Truncating the repulsion without losing the lower bound

Example 1: oxygen difluoride, in 6-31G

Oxygen difluoride (F₂O, SMILES FOF, with its heavy atoms numbered from the left). Its nuclei are fixed at these points, in Å:
F1 0 −1.091 0.253
O 0 0 −0.569
F3 0 1.091 0.253
We keep 20 electrons in 24 localized RHF/6-31G orbitals, and freeze 6 core electrons. Filled in Hartree–Fock: 1 = s(F1), 2 = p(F1), 3 = px(F1), 4 = σ(F1–O), 5 = s(O), 6 = px(O), 7 = σ(O–F3), 8 = s(F3), 9 = p(F3), 10 = px(F3). Empty: 11 = σ*(F1–O), 12 = σ*(O–F3). Outer (empty, and beyond the valence shells): 13–16 = s, px, py, pz on F1; 17–20 = s, px, py, pz on O; 21–24 = s, px, py, pz on F3.

H is the Hamiltonian in these orbitals, defined by its integrals rounded to doubles, and E₀ is its lowest singlet energy, in this finite basis and not the continuum. Energies are in millihartree, measured from the Hartree–Fock energy, rounded to −273.37756 hartree. Hartree–Fock means the solution that our iterations reach, which need not be the lowest. Bounds are proved, rounding errors included, and other numbers are only computed. The bounds are rounded outwards, and the windows between them come from the printed numbers. A solve can stop short of its optimum, usually by under 0.1 millihartree, so two solves of the same program can differ slightly.

A lower bound comes from a semidefinite program that writes H minus the bound as a sum of squares, plus terms that vanish at this electron number and spin. The P, Q and G conditions supply the squares O†O in which O is a sum of terms a_p a_q (P), of terms a†_p a†_q (Q), or of terms a†_p a_q and a constant (G). The T2′ condition supplies (C + u)†(C + u) + (C + v)(C + v)†, whose three-body parts cancel. Here C is a sum of cubic terms a†_p a_q a_r, and u and v are sums of single annihilators. We use the doublet part of T2′, in which C has spin ½ and is a sum of terms E_pq a_r, where E_pq = a†_p↑ a_q↑ + a†_p↓ a_q↓. The dual program minimizes the energy over one- and two-electron density matrices that give the vanishing terms a zero mean and no allowed square a negative one. No real state need have these relaxed density matrices.

An upper bound comes from a trial state, for which we try two or more choices of orbitals and starting point, suggested by a rough solve with T2′, and keep the most promising. Apart from the bound, we compute the state's second-order perturbation correction, from a random sample of its terms if there are too many to sum.

A selected-CI trial state of about 1 million determinants in localized orbitals gives E₀ ≤ −399.0, and second-order perturbation theory would lower its energy by 2.2. P, Q and G give E₀ ≥ −480.4, so the window between the bounds is 81.4 wide. Adding T2′ gives E₀ ≥ −404.1, a window of 5.1.

Large calculations often approximate the integrals by a few factors, but simply dropping the rest could move the energy either way. Here is a truncation that can only lower it. As a matrix on the 24·25/2 = 300 pairs of orbitals, (pq|rs) is positive semidefinite, so it is a sum of products L_pq L_rs, with symmetric factors L. Let L̂ = Σ L_pq a†_p a_q, summed over spin. Each factor contributes ½L̂² to H, less a one-electron term that cancels the self-repulsion. We keep every one-electron term. But for all except the first k factors we replace ½L̂² by its tangent ℓL̂ − ½ℓ², which lowers H by the square ½(L̂ − ℓ)². We then bound what is left with P, Q, G and T2′.

With ℓ equal to the trial state's mean of L̂, the loss is, to first order, half the sum of the dropped factors' variances, unless the truncation brings another state down. Any orthogonal mixing of the factors gives the same integrals, so we compare four ways to choose them. For each we show some factors, with their largest elements L_pq in √hartree, and then truncate further and further.

Eigenvectors. Diagonalize the matrix (pq|rs) on ordered pairs, and take the largest eigenvalues first.
factor | largest elements | Σ L_pq² | variance in the trial state
1 | 0.75 at 11,11: σ*(F1–O), σ*(F1–O); 0.75 at 12,12; 0.74 at 4,4 | 11000 | 190
2 | 0.58 at 8,8: s(F3), s(F3); −0.58 at 1,1; 0.56 at 10,10 | 4800 | 570
3 | 0.56 at 5,5: s(O), s(O); 0.53 at 6,6; −0.37 at 11,4 | 3200 | 620
5 | 0.25 at 18,17: outer px(O), outer s(O); 0.25 at 6,5; 0.22 at 3,1 | 730 | 46
19 | 0.08 at 20,20: outer pz(O), outer pz(O); −0.08 at 3,3; −0.08 at 10,10 | 190 | 80
20 | 0.13 at 13,3: outer s(F1), px(F1); −0.13 at 21,10; 0.10 at 14,1 | 190 | 130
41 | 0.06 at 15,2: outer py(F1), p(F1); 0.06 at 23,9; 0.06 at 23,23 | 76 | 44
Keeping the first k:
k | largest error in an integral | half the dropped variance in Hartree–Fock | in the trial state | E₀ ≥ | loss
164 | 6.1×10⁻⁴ | 0.013 | 0.013 | −404.1 | within rounding
104 | 0.19 | 3.1 | 3.1 | −407.2 | 3.1
79 | 2.3 | 22 | 22 | −426.3 | 22.2
56 | 5.2 | 65 | 67 | −471.6 | 67.5
39 | 22 | 330 | 330 | −742.6 | 338.5
24 | 45 | 800 | 800 | −1219.3 | 815.2

Pivoted Cholesky. Each factor removes the largest remaining diagonal element (pq|pq).
factor | largest elements | Σ L_pq² | variance in the trial state
1 | 0.98 at 8,8: s(F3), s(F3); 0.91 at 10,10; 0.89 at 9,9 | 7300 | 340
2 | 0.95 at 1,1: s(F1), s(F1); 0.88 at 3,3; 0.86 at 2,2 | 6200 | 390
3 | 0.85 at 5,5: s(O), s(O); 0.72 at 6,6; 0.54 at 20,20 | 3900 | 400
5 | 0.44 at 4,4: σ(F1–O), σ(F1–O); 0.30 at 11,11; 0.17 at 11,1 | 770 | 140
36 | 0.19 at 19,17: outer py(O), outer s(O); 0.14 at 12,5; 0.14 at 11,5 | 270 | 90
42 | 0.16 at 10,10: px(F3), px(F3); 0.06 at 8,7; −0.06 at 12,8 | 60 | 19
43 | 0.16 at 3,3: px(F1), px(F1); 0.06 at 4,1; 0.06 at 11,1 | 60 | 19
Keeping the first k:
k | largest error in an integral | half the dropped variance in Hartree–Fock | in the trial state | E₀ ≥ | loss
164 | 0.0026 | 0.039 | 0.039 | −404.1 | within rounding
104 | 0.55 | 10 | 10 | −414.1 | 10.0
79 | 3.6 | 64 | 64 | −467.9 | 63.8
56 | 13 | 200 | 200 | −609.2 | 205.1
39 | 26 | 620 | 600 | −1017.7 | 613.6

Fluctuations in Hartree–Fock. Mix the factors so that their covariance matrix in Hartree–Fock is diagonal, and take the largest variance first. To break ties, we first add 10⁻⁴ times their overlap matrix Σ L_pq L′_pq.
factor | largest elements | Σ L_pq² | variance in the trial state
1 | 0.37 at 1,1: s(F1), s(F1); 0.37 at 8,8; 0.35 at 3,3 | 3000 | 750
2 | 0.46 at 8,8: s(F3), s(F3); −0.46 at 1,1; 0.45 at 10,10 | 3600 | 770
3 | 0.54 at 6,6: px(O), px(O); 0.54 at 5,5; 0.49 at 12,12 | 3500 | 620
5 | 0.13 at 4,1: σ(F1–O), s(F1); −0.13 at 8,7; 0.13 at 11,1 | 440 | 210
21 | 0.08 at 11,2: σ*(F1–O), p(F1); −0.08 at 12,9; 0.08 at 4,2 | 140 | 77
36 | 0.09 at 10,8: px(F3), s(F3); 0.09 at 3,1; −0.08 at 6,5 | 130 | 31
41 | 0.14 at 2,1: p(F1), s(F1); −0.14 at 9,8; 0.10 at 6,6 | 200 | 17
Keeping the first k:
k | largest error in an integral | half the dropped variance in Hartree–Fock | in the trial state | E₀ ≥ | loss
164 | 0.040 | under 0.001 | 0.016 | −404.1 | within rounding
104 | 14 | 0.042 | 2.2 | −406.4 | 2.3
79 | 32 | 0.63 | 4.8 | −409.2 | 5.1
56 | 380 | 11 | 21 | −426.5 | 22.4
39 | 400 | 87 | 110 | −523.1 | 119.0
24 | 470 | 430 | 450 | −899.6 | 495.5

Fluctuations in the trial state. Do the same with their covariance in the trial state.
factor | largest elements | Σ L_pq² | variance in the trial state
1 | 0.45 at 8,8: s(F3), s(F3); −0.45 at 1,1; 0.44 at 10,10 | 3500 | 780
2 | 0.42 at 1,1: s(F1), s(F1); 0.42 at 8,8; 0.41 at 3,3 | 3200 | 770
3 | 0.60 at 6,6: px(O), px(O); 0.60 at 5,5; 0.46 at 11,11 | 3200 | 600
5 | 0.15 at 11,1: σ*(F1–O), s(F1); −0.15 at 12,8; 0.15 at 4,1 | 490 | 210
9 | 0.14 at 21,9: outer s(F3), p(F3); 0.14 at 13,2; −0.12 at 9,8 | 360 | 190
13 | 0.29 at 8,8: s(F3), s(F3); −0.29 at 1,1; 0.24 at 23,23 | 1100 | 150
36 | 0.12 at 4,4: σ(F1–O), σ(F1–O); −0.12 at 7,7; 0.11 at 11,11 | 230 | 31
Keeping the first k:
k | largest error in an integral | half the dropped variance in Hartree–Fock | in the trial state | E₀ ≥ | loss
164 | 0.0074 | 0.0010 | 0.0025 | −404.1 | within rounding
104 | 3.5 | 0.32 | 0.51 | −404.6 | 0.5
79 | 15 | 1.2 | 3.4 | −407.7 | 3.6
56 | 370 | 12 | 20 | −425.4 | 21.3
39 | 400 | 88 | 110 | −520.3 | 116.2
24 | 470 | 430 | 450 | −888.5 | 484.4

The point ℓ can matter too. Any other choice adds ½ Σ (⟨L̂⟩ − ℓ)² to the first-order loss. Keeping 104 eigenvectors:
ℓ for each factor | that addition, in the trial state | E₀ ≥ | loss
its mean in the trial state | 0 | −407.2 | 3.1
its mean in Hartree–Fock | 0.0025 | −407.2 | 3.1
0 | 0.17 | −407.3 | 3.2

Among these tries, the fewest factors that still beat P, Q and G on the whole H are 56 for eigenvectors, 56 for Hartree–Fock fluctuations, 56 for trial-state fluctuations and 79 for Cholesky factors.

Example 2: ozone with its O1–O2–O3 angle at 135°, in 6-31G

The definitions and methods carry over from above, with every symbol now referring to this example.

Ozone (O₃, SMILES O=[O+][O-], with its heavy atoms numbered from the left), with its O1–O2–O3 angle set to 135°. Its nuclei are fixed at these points, in Å:
O1 0 −1.142 0.158
O2 0 0 −0.315
O3 0 1.142 0.158
We keep 18 electrons in 24 localized RHF/6-31G orbitals, and freeze 6 core electrons. Filled in Hartree–Fock: 1 = s(O1), 2 = p(O1), 3 = σ(O1–O2), 4 = πx(O1–O2), 5 = sp(O2), 6 = σ(O2–O3), 7 = πx(O2–O3), 8 = s(O3), 9 = p(O3). Empty: 10 = σ*(O1–O2), 11 = πx*(O1–O2–O3), 12 = σ*(O2–O3). Outer (empty, and beyond the valence shells): 13–16 = s, px, py, pz on O1; 17–20 = s, px, py, pz on O2; 21–24 = s, px, py, pz on O3.

Energies are in millihartree, measured from the Hartree–Fock energy, rounded to −224.12406 hartree.

A selected-CI trial state of about 500,000 determinants in natural orbitals gives E₀ ≤ −440.5, and second-order perturbation theory would lower its energy by 9.5. P, Q and G give E₀ ≥ −560.9, so the window between the bounds is 120.4 wide. Adding T2′ gives E₀ ≥ −455.4, a window of 14.9.

Eigenvectors.
factor | largest elements | Σ L_pq² | variance in the trial state
1 | 0.78 at 3,3: σ(O1–O2), σ(O1–O2); 0.78 at 6,6; 0.76 at 12,12 | 10000 | 170
2 | 0.54 at 8,8: s(O3), s(O3); −0.54 at 1,1; 0.50 at 9,9 | 4100 | 530
3 | 0.51 at 5,5: sp(O2), sp(O2); 0.34 at 12,6; −0.34 at 10,3 | 2700 | 640
5 | 0.25 at 18,17: outer px(O2), outer s(O2); 0.17 at 14,13; 0.17 at 22,21 | 710 | 130
21 | 0.09 at 23,23: outer py(O3), outer py(O3); −0.09 at 15,15; 0.08 at 13,2 | 170 | 93
29 | 0.11 at 9,7: p(O3), πx(O2–O3); −0.11 at 4,2; −0.08 at 16,14 | 140 | 52
34 | 0.09 at 10,4: σ*(O1–O2), πx(O1–O2); 0.09 at 12,7; −0.07 at 11,6 | 120 | 79
Keeping the first k:
k | largest error in an integral | half the dropped variance in Hartree–Fock | in the trial state | E₀ ≥ | loss
141 | 0.0050 | 0.12 | 0.12 | −455.6 | 0.2
107 | 0.25 | 2.7 | 2.7 | −458.2 | 2.8
71 | 3.1 | 32 | 34 | −489.3 | 33.9
59 | 4.2 | 56 | 58 | −514.4 | 59.0
40 | 19 | 250 | 250 | −713.7 | 258.3
25 | 39 | 690 | 680 | −1157.8 | 702.4

Pivoted Cholesky.
factor | largest elements | Σ L_pq² | variance in the trial state
1 | 0.99 at 5,5: sp(O2), sp(O2); 0.64 at 3,3; 0.64 at 6,6 | 6500 | 270
2 | 0.86 at 8,8: s(O3), s(O3); 0.75 at 9,9; 0.60 at 21,21 | 4600 | 370
3 | 0.85 at 1,1: s(O1), s(O1); 0.75 at 2,2; 0.59 at 13,13 | 4400 | 390
5 | 0.55 at 6,6: σ(O2–O3), σ(O2–O3); 0.34 at 12,12; −0.16 at 12,8 | 870 | 160
15 | 0.30 at 4,1: πx(O1–O2), s(O1); 0.25 at 14,13; 0.22 at 11,1 | 500 | 140
26 | 0.18 at 22,7: outer px(O3), πx(O2–O3); 0.12 at 22,11; 0.07 at 21,8 | 130 | 75
40 | 0.15 at 12,7: σ*(O2–O3), πx(O2–O3); −0.12 at 11,6; 0.07 at 23,22 | 140 | 83
Keeping the first k:
k | largest error in an integral | half the dropped variance in Hartree–Fock | in the trial state | E₀ ≥ | loss
141 | 0.025 | 0.36 | 0.36 | −455.8 | 0.4
107 | 0.44 | 8.3 | 8.1 | −463.6 | 8.2
71 | 5.9 | 160 | 150 | −610.6 | 155.2
59 | 11 | 220 | 220 | −678.0 | 222.6
40 | 21 | 540 | 520 | −986.8 | 531.4

Fluctuations in Hartree–Fock.
factor | largest elements | Σ L_pq² | variance in the trial state
1 | 0.50 at 5,5: sp(O2), sp(O2); −0.35 at 10,3; 0.35 at 12,6 | 2600 | 700
2 | 0.48 at 8,8: s(O3), s(O3); −0.48 at 1,1; 0.45 at 9,9 | 3500 | 640
3 | 0.49 at 10,10: σ*(O1–O2), σ*(O1–O2); 0.49 at 12,12; 0.46 at 3,3 | 3500 | 560
5 | 0.19 at 6,6: σ(O2–O3), σ(O2–O3); 0.19 at 3,3; −0.19 at 12,8 | 600 | 190
10 | 0.16 at 8,7: s(O3), πx(O2–O3); −0.16 at 4,1; −0.13 at 22,8 | 380 | 170
11 | 0.19 at 3,3: σ(O1–O2), σ(O1–O2); −0.19 at 6,6; −0.13 at 19,17 | 570 | 170
22 | 0.13 at 19,19: outer py(O2), outer py(O2); −0.09 at 6,3; −0.09 at 20,17 | 190 | 75
Keeping the first k:
k | largest error in an integral | half the dropped variance in Hartree–Fock | in the trial state | E₀ ≥ | loss
141 | 0.94 | under 0.001 | 0.13 | −455.6 | 0.2
107 | 16 | 0.039 | 1.7 | −457.4 | 2.0
71 | 37 | 2.0 | 7.7 | −464.2 | 8.8
59 | 360 | 8.3 | 17 | −473.9 | 18.5
40 | 400 | 110 | 130 | −642.0 | 186.6
25 | 440 | 440 | 460 | −1066.3 | 610.9

Fluctuations in the trial state.
factor | largest elements | Σ L_pq² | variance in the trial state
1 | 0.48 at 5,5: sp(O2), sp(O2); 0.35 at 12,6; −0.35 at 10,3 | 2500 | 710
2 | 0.44 at 8,8: s(O3), s(O3); −0.44 at 1,1; 0.42 at 9,9 | 3200 | 650
3 | 0.49 at 10,10: σ*(O1–O2), σ*(O1–O2); 0.49 at 12,12; 0.45 at 3,3 | 3500 | 560
5 | 0.18 at 12,8: σ*(O2–O3), s(O3); −0.18 at 10,1; −0.18 at 3,3 | 550 | 190
20 | 0.12 at 22,22: outer px(O3), outer px(O3); −0.12 at 4,4; −0.12 at 14,14 | 230 | 76
37 | 0.14 at 2,1: p(O1), s(O1); −0.14 at 9,8; 0.10 at 16,13 | 190 | 33
42 | 0.07 at 16,14: outer pz(O1), outer px(O1); 0.06 at 24,22; 0.05 at 4,2 | 62 | 21
Keeping the first k:
k | largest error in an integral | half the dropped variance in Hartree–Fock | in the trial state | E₀ ≥ | loss
141 | 0.23 | 0.013 | 0.028 | −455.5 | 0.1
107 | 2.4 | 0.26 | 0.43 | −455.9 | 0.5
71 | 260 | 2.7 | 5.5 | −461.5 | 6.1
59 | 330 | 9.4 | 16 | −472.9 | 17.5
40 | 390 | 110 | 120 | −611.8 | 156.4
25 | 420 | 440 | 460 | −1048.9 | 593.5

The point ℓ can matter too. Keeping 107 eigenvectors:
ℓ for each factor | that addition, in the trial state | E₀ ≥ | loss
its mean in the trial state | 0 | −458.2 | 2.8
its mean in Hartree–Fock | 0.012 | −458.2 | 2.8
0 | 0.080 | −458.2 | 2.8

Among these tries, the fewest factors that still beat P, Q and G on the whole H are 59 for eigenvectors, 59 for Hartree–Fock fluctuations, 59 for trial-state fluctuations and 107 for Cholesky factors.

Example 3: selenium dioxide, in 6-31G

The definitions and methods carry over from above, with every symbol now referring to this example.

Selenium dioxide (O₂Se, SMILES O=[Se]=O, with its heavy atoms numbered from the left). Its nuclei are fixed at these points, in Å:
O1 0 −1.279 0.616
Se 0 0 −0.29
O3 0 1.279 0.616
We keep 18 electrons in 29 localized RHF/6-31G orbitals, and freeze 32 core electrons. Filled in Hartree–Fock: 1 = s(O1), 2 = p(O1), 3 = σ(O1–Se), 4 = πx(O1–Se), 5 = sp(Se), 6 = σ(Se–O3), 7 = πx(Se–O3), 8 = s(O3), 9 = p(O3). Empty: 10 = σ*(O1–Se), 11 = πx*(O1–Se–O3), 12 = σ*(Se–O3). Outer (empty, and beyond the valence shells): 13–16 = s, px, py, pz on O1; 17–25 = s, px, py, pz, dxy, dyz, dz², dxz, dx²−y² on Se; 26–29 = s, px, py, pz on O3.

Energies are in millihartree, measured from the Hartree–Fock energy, rounded to −2548.94670 hartree.

A selected-CI trial state of about 1 million determinants in natural orbitals gives E₀ ≤ −366.6, and second-order perturbation theory would lower its energy by 6.2. P, Q and G give E₀ ≥ −459.6, so the window between the bounds is 93.0 wide. Adding T2′ gives E₀ ≥ −376.1, a window of 9.5.

Eigenvectors.
factor | largest elements | Σ L_pq² | variance in the trial state
1 | 0.83 at 22,22: outer dyz(Se), outer dyz(Se); 0.82 at 25,25; 0.82 at 23,23 | 11000 | 120
2 | 0.53 at 8,8: s(O3), s(O3); −0.53 at 1,1; 0.48 at 9,9 | 4200 | 510
3 | 0.55 at 24,24: outer dxz(Se), outer dxz(Se); 0.54 at 21,21; 0.54 at 23,23 | 3500 | 400
5 | 0.17 at 11,5: πx*(O1–Se–O3), sp(Se); −0.16 at 18,17; −0.15 at 14,13 | 700 | 170
11 | 0.20 at 2,1: p(O1), s(O1); 0.20 at 9,8; 0.11 at 16,13 | 480 | 120
20 | 0.13 at 25,23: outer dx²−y²(Se), outer dz²(Se); −0.12 at 24,24; −0.10 at 25,5 | 240 | 99
44 | 0.07 at 27,27: outer px(O3), outer px(O3); −0.07 at 14,14; −0.04 at 8,8 | 61 | 21
Keeping the first k:
k | largest error in an integral | half the dropped variance in Hartree–Fock | in the trial state | E₀ ≥ | loss
173 | 0.012 | 0.47 | 0.46 | −376.6 | 0.5
134 | 0.20 | 3.1 | 3.1 | −379.2 | 3.1
100 | 1.9 | 24 | 25 | −401.0 | 24.9
66 | 10 | 120 | 130 | −506.3 | 130.2
48 | 27 | 220 | 230 | −603.9 | 227.8
30 | 29 | 590 | 590 | −981.8 | 605.7

Pivoted Cholesky.
factor | largest elements | Σ L_pq² | variance in the trial state
1 | 1.03 at 24,24: outer dxz(Se), outer dxz(Se); 0.97 at 23,23; 0.95 at 21,21 | 8100 | 150
2 | 0.88 at 8,8: s(O3), s(O3); 0.71 at 9,9; 0.61 at 28,28 | 4600 | 340
3 | 0.87 at 1,1: s(O1), s(O1); 0.70 at 2,2; 0.60 at 15,15 | 4400 | 350
5 | 0.54 at 3,3: σ(O1–Se), σ(O1–Se); 0.28 at 10,10; 0.22 at 2,2 | 970 | 130
18 | 0.28 at 2,2: p(O1), p(O1); 0.14 at 16,16; 0.11 at 16,15 | 190 | 37
28 | 0.20 at 22,21: outer dyz(Se), outer dxy(Se); 0.11 at 24,5; 0.08 at 25,24 | 170 | 41
36 | 0.18 at 7,6: πx(Se–O3), σ(Se–O3); −0.10 at 12,11; −0.09 at 28,27 | 180 | 35
Keeping the first k:
k | largest error in an integral | half the dropped variance in Hartree–Fock | in the trial state | E₀ ≥ | loss
173 | 0.036 | 1.0 | 1.0 | −377.1 | 1.0
134 | 0.37 | 7.5 | 7.6 | −383.8 | 7.7
100 | 2.5 | 61 | 62 | −438.4 | 62.3
66 | 9.3 | 310 | 310 | −696.1 | 320.0
48 | 23 | 670 | 650 | −1039.4 | 663.3

Fluctuations in Hartree–Fock.
factor | largest elements | Σ L_pq² | variance in the trial state
1 | 0.45 at 1,1: s(O1), s(O1); −0.45 at 8,8; 0.40 at 2,2 | 3500 | 650
2 | 0.40 at 8,8: s(O3), s(O3); 0.40 at 1,1; 0.36 at 9,9 | 2900 | 640
3 | 0.71 at 24,24: outer dxz(Se), outer dxz(Se); 0.71 at 21,21; 0.71 at 25,25 | 3800 | 270
5 | 0.21 at 11,5: πx*(O1–Se–O3), sp(Se); −0.15 at 18,17; −0.12 at 5,4 | 590 | 200
51 | 0.12 at 9,8: p(O3), s(O3); −0.12 at 2,1; −0.08 at 29,29 | 140 | 16
53 | 0.17 at 6,6: σ(Se–O3), σ(Se–O3); 0.17 at 3,3; 0.09 at 10,10 | 160 | 13
57 | 0.13 at 9,9: p(O3), p(O3); −0.13 at 2,2; 0.07 at 29,29 | 92 | 12
Keeping the first k:
k | largest error in an integral | half the dropped variance in Hartree–Fock | in the trial state | E₀ ≥ | loss
173 | 3.6 | 0.0028 | 0.47 | −376.6 | 0.5
134 | 27 | 0.087 | 1.3 | −377.6 | 1.5
100 | 42 | 1.2 | 3.6 | −380.0 | 3.9
66 | 370 | 23 | 30 | −407.7 | 31.6
48 | 380 | 100 | 120 | −503.4 | 127.3
30 | 410 | 350 | 380 | −783.5 | 407.4

Fluctuations in the trial state.
factor | largest elements | Σ L_pq² | variance in the trial state
1 | 0.42 at 1,1: s(O1), s(O1); −0.41 at 8,8; 0.38 at 2,2 | 3100 | 650
2 | 0.40 at 8,8: s(O3), s(O3); 0.39 at 1,1; 0.36 at 9,9 | 2800 | 640
3 | 0.73 at 24,24: outer dxz(Se), outer dxz(Se); 0.73 at 21,21; 0.73 at 25,25 | 3800 | 270
5 | 0.20 at 11,5: πx*(O1–Se–O3), sp(Se); −0.14 at 18,17; −0.12 at 5,4 | 600 | 210
9 | 0.15 at 8,7: s(O3), πx(Se–O3); −0.14 at 4,1; −0.13 at 27,8 | 360 | 170
32 | 0.16 at 22,22: outer dyz(Se), outer dyz(Se); 0.15 at 23,23; 0.09 at 24,24 | 220 | 52
43 | 0.06 at 22,20: outer dyz(Se), outer pz(Se); 0.05 at 23,19; 0.04 at 22,5 | 51 | 19
Keeping the first k:
k | largest error in an integral | half the dropped variance in Hartree–Fock | in the trial state | E₀ ≥ | loss
173 | 7.2 | 0.036 | 0.067 | −376.2 | 0.1
134 | 38 | 0.28 | 0.45 | −376.6 | 0.5
100 | 42 | 1.7 | 3.0 | −379.3 | 3.2
66 | 360 | 23 | 30 | −406.6 | 30.5
48 | 380 | 100 | 120 | −498.2 | 122.1
30 | 400 | 350 | 380 | −776.7 | 400.6

The point ℓ can matter too. Keeping 134 eigenvectors:
ℓ for each factor | that addition, in the trial state | E₀ ≥ | loss
its mean in the trial state | 0 | −379.2 | 3.1
its mean in Hartree–Fock | 0.0060 | −379.3 | 3.2
0 | 0.49 | −379.7 | 3.6

Among these tries, the fewest factors that still beat P, Q and G on the whole H are 66 for Hartree–Fock fluctuations, 66 for trial-state fluctuations, 100 for eigenvectors and 100 for Cholesky factors.

Example 4: phosphine oxide with its P–H5 bond stretched to 2.20 Å, in 6-31G

The definitions and methods carry over from above, with every symbol now referring to this example.

Phosphine oxide (H₃OP, SMILES O=[PH3]), with its P–H5 bond stretched from 1.39 to 2.20 Å. Its nuclei are fixed at these points, in Å:
O −0.002 1.088 0
P 0.038 −0.364 0
H3 0.682 −0.939 1.086
H4 0.682 −0.939 −1.086
H5 −1.924 −1.358 0
We keep 14 electrons in 22 localized RHF/6-31G orbitals, and freeze 12 core electrons. Filled in Hartree–Fock: 1 = sp(O), 2 = pz(O), 3 = p(O), 4 = σ(O–P), 5 = σ(P–H3), 6 = σ(P–H4), 7 = σ(P–H5). Empty: 8 = σ*(O–P), 9 = σ*(O–P–H5), 10 = σ*(P–H3), 11 = σ*(P–H4). Outer (empty, and beyond the valence shells): 12–15 = s, px, py, pz on O; 16–19 = s, px, py, pz on P; 20 = s on H3; 21 = s on H4; 22 = s on H5.

Energies are in millihartree, measured from the Hartree–Fock energy, rounded to −417.04547 hartree.

A selected-CI trial state of about 1 million determinants in natural orbitals gives E₀ ≤ −248.9, and second-order perturbation theory would lower its energy by 1.6. P, Q and G give E₀ ≥ −313.7, so the window between the bounds is 64.8 wide. Adding T2′ gives E₀ ≥ −252.7, a window of 3.8.

Eigenvectors.
factor | largest elements | Σ L_pq² | variance in the trial state
1 | 0.77 at 4,4: σ(O–P), σ(O–P); 0.77 at 1,1; 0.76 at 2,2 | 7500 | 160
2 | 0.41 at 6,6: σ(P–H4), σ(P–H4); 0.41 at 5,5; −0.37 at 1,1 | 2600 | 390
3 | 0.60 at 22,22: outer s(H5), outer s(H5); 0.33 at 7,7; 0.31 at 9,9 | 1200 | 180
5 | 0.22 at 11,6: σ*(P–H4), σ(P–H4); 0.22 at 10,5; 0.21 at 4,4 | 790 | 290
7 | 0.28 at 3,1: p(O), sp(O); 0.24 at 13,12; 0.20 at 4,3 | 560 | 110
20 | 0.17 at 2,2: pz(O), pz(O); −0.13 at 3,3; 0.13 at 15,15 | 140 | 33
41 | 0.07 at 7,7: σ(P–H5), σ(P–H5); −0.05 at 22,22; 0.03 at 16,7 | 29 | 13
Keeping the first k:
k | largest error in an integral | half the dropped variance in Hartree–Fock | in the trial state | E₀ ≥ | loss
157 | 6.0×10⁻⁴ | 0.018 | 0.018 | −252.7 | within rounding
93 | 0.28 | 2.3 | 2.4 | −255.1 | 2.4
69 | 1.9 | 14 | 14 | −267.2 | 14.5
52 | 3.2 | 37 | 39 | −291.6 | 38.9
34 | 11 | 140 | 150 | −398.9 | 146.2
22 | 28 | 370 | 370 | −628.6 | 375.9

Pivoted Cholesky.
factor | largest elements | Σ L_pq² | variance in the trial state
1 | 0.92 at 1,1: sp(O), sp(O); 0.75 at 2,2; 0.71 at 3,3 | 5700 | 280
2 | 0.76 at 22,22: outer s(H5), outer s(H5); 0.51 at 7,7; 0.48 at 9,9 | 1900 | 140
3 | 0.71 at 6,6: σ(P–H4), σ(P–H4); 0.58 at 11,11; 0.56 at 21,21 | 2300 | 170
5 | 0.60 at 4,4: σ(O–P), σ(O–P); 0.33 at 8,8; 0.23 at 2,2 | 1100 | 140
7 | 0.35 at 5,5: σ(P–H3), σ(P–H3); 0.18 at 10,10; 0.10 at 10,5 | 390 | 95
9 | 0.32 at 3,1: p(O), sp(O); 0.24 at 13,12; 0.15 at 4,3 | 490 | 93
36 | 0.12 at 10,10: σ*(P–H3), σ*(P–H3); −0.03 at 16,5; −0.03 at 19,10 | 30 | 8.3
Keeping the first k:
k | largest error in an integral | half the dropped variance in Hartree–Fock | in the trial state | E₀ ≥ | loss
157 | 0.0033 | 0.069 | 0.068 | −252.8 | 0.1
93 | 0.52 | 8.0 | 8.2 | −260.9 | 8.2
69 | 2.0 | 51 | 51 | −303.6 | 50.9
52 | 5.4 | 120 | 120 | −375.8 | 123.1
34 | 15 | 330 | 320 | −580.2 | 327.5
22 | 36 | 690 | 660 | −925.1 | 672.4

Fluctuations in Hartree–Fock.
factor | largest elements | Σ L_pq² | variance in the trial state
1 | 0.58 at 1,1: sp(O), sp(O); 0.51 at 2,2; 0.47 at 3,3 | 3100 | 650
2 | 0.31 at 4,4: σ(O–P), σ(O–P); 0.28 at 8,8; −0.23 at 9,7 | 1100 | 290
3 | 0.34 at 21,21: outer s(H4), outer s(H4); −0.34 at 20,20; −0.28 at 5,5 | 1000 | 270
5 | 0.36 at 22,22: outer s(H5), outer s(H5); 0.29 at 5,5; 0.29 at 6,6 | 1200 | 210
22 | 0.20 at 2,1: pz(O), sp(O); 0.18 at 15,12; 0.15 at 4,2 | 290 | 49
30 | 0.10 at 5,5: σ(P–H3), σ(P–H3); −0.10 at 6,6; −0.07 at 21,21 | 81 | 19
34 | 0.12 at 4,4: σ(O–P), σ(O–P); 0.05 at 18,16; −0.05 at 5,5 | 74 | 15
Keeping the first k:
k | largest error in an integral | half the dropped variance in Hartree–Fock | in the trial state | E₀ ≥ | loss
157 | 0.011 | under 0.001 | 0.0086 | −252.7 | within rounding
93 | 31 | 0.021 | 1.2 | −254.0 | 1.3
69 | 35 | 0.60 | 2.9 | −255.8 | 3.1
52 | 240 | 5.4 | 10 | −263.1 | 10.4
34 | 270 | 59 | 70 | −325.1 | 72.4
22 | 330 | 200 | 220 | −481.1 | 228.4

Fluctuations in the trial state.
factor | largest elements | Σ L_pq² | variance in the trial state
1 | 0.56 at 1,1: sp(O), sp(O); 0.49 at 2,2; 0.45 at 3,3 | 3000 | 660
2 | 0.26 at 4,4: σ(O–P), σ(O–P); 0.25 at 11,6; 0.25 at 10,5 | 920 | 300
3 | 0.33 at 21,21: outer s(H4), outer s(H4); −0.33 at 20,20; 0.27 at 6,6 | 990 | 270
5 | 0.54 at 22,22: outer s(H5), outer s(H5); 0.31 at 9,9; 0.29 at 7,7 | 1000 | 200
15 | 0.13 at 3,3: p(O), p(O); −0.11 at 13,3; 0.09 at 13,13 | 130 | 69
26 | 0.11 at 4,4: σ(O–P), σ(O–P); 0.07 at 1,1; 0.07 at 8,8 | 110 | 29
30 | 0.10 at 5,5: σ(P–H3), σ(P–H3); −0.10 at 6,6; 0.07 at 20,20 | 86 | 20
Keeping the first k:
k | largest error in an integral | half the dropped variance in Hartree–Fock | in the trial state | E₀ ≥ | loss
157 | 0.022 | under 0.001 | 0.0022 | −252.7 | within rounding
93 | 3.5 | 0.19 | 0.37 | −253.1 | 0.4
69 | 39 | 0.97 | 2.2 | −255.0 | 2.3
52 | 240 | 6.0 | 9.3 | −262.3 | 9.6
34 | 270 | 60 | 69 | −323.9 | 71.2
22 | 320 | 210 | 220 | −477.7 | 225.0

The point ℓ can matter too. Keeping 69 eigenvectors:
ℓ for each factor | that addition, in the trial state | E₀ ≥ | loss
its mean in the trial state | 0 | −267.2 | 14.5
its mean in Hartree–Fock | 0.044 | −267.3 | 14.6
0 | 3.0 | −270.2 | 17.5

Among these tries, the fewest factors that still beat P, Q and G on the whole H are 52 for eigenvectors, 52 for Hartree–Fock fluctuations, 52 for trial-state fluctuations and 69 for Cholesky factors.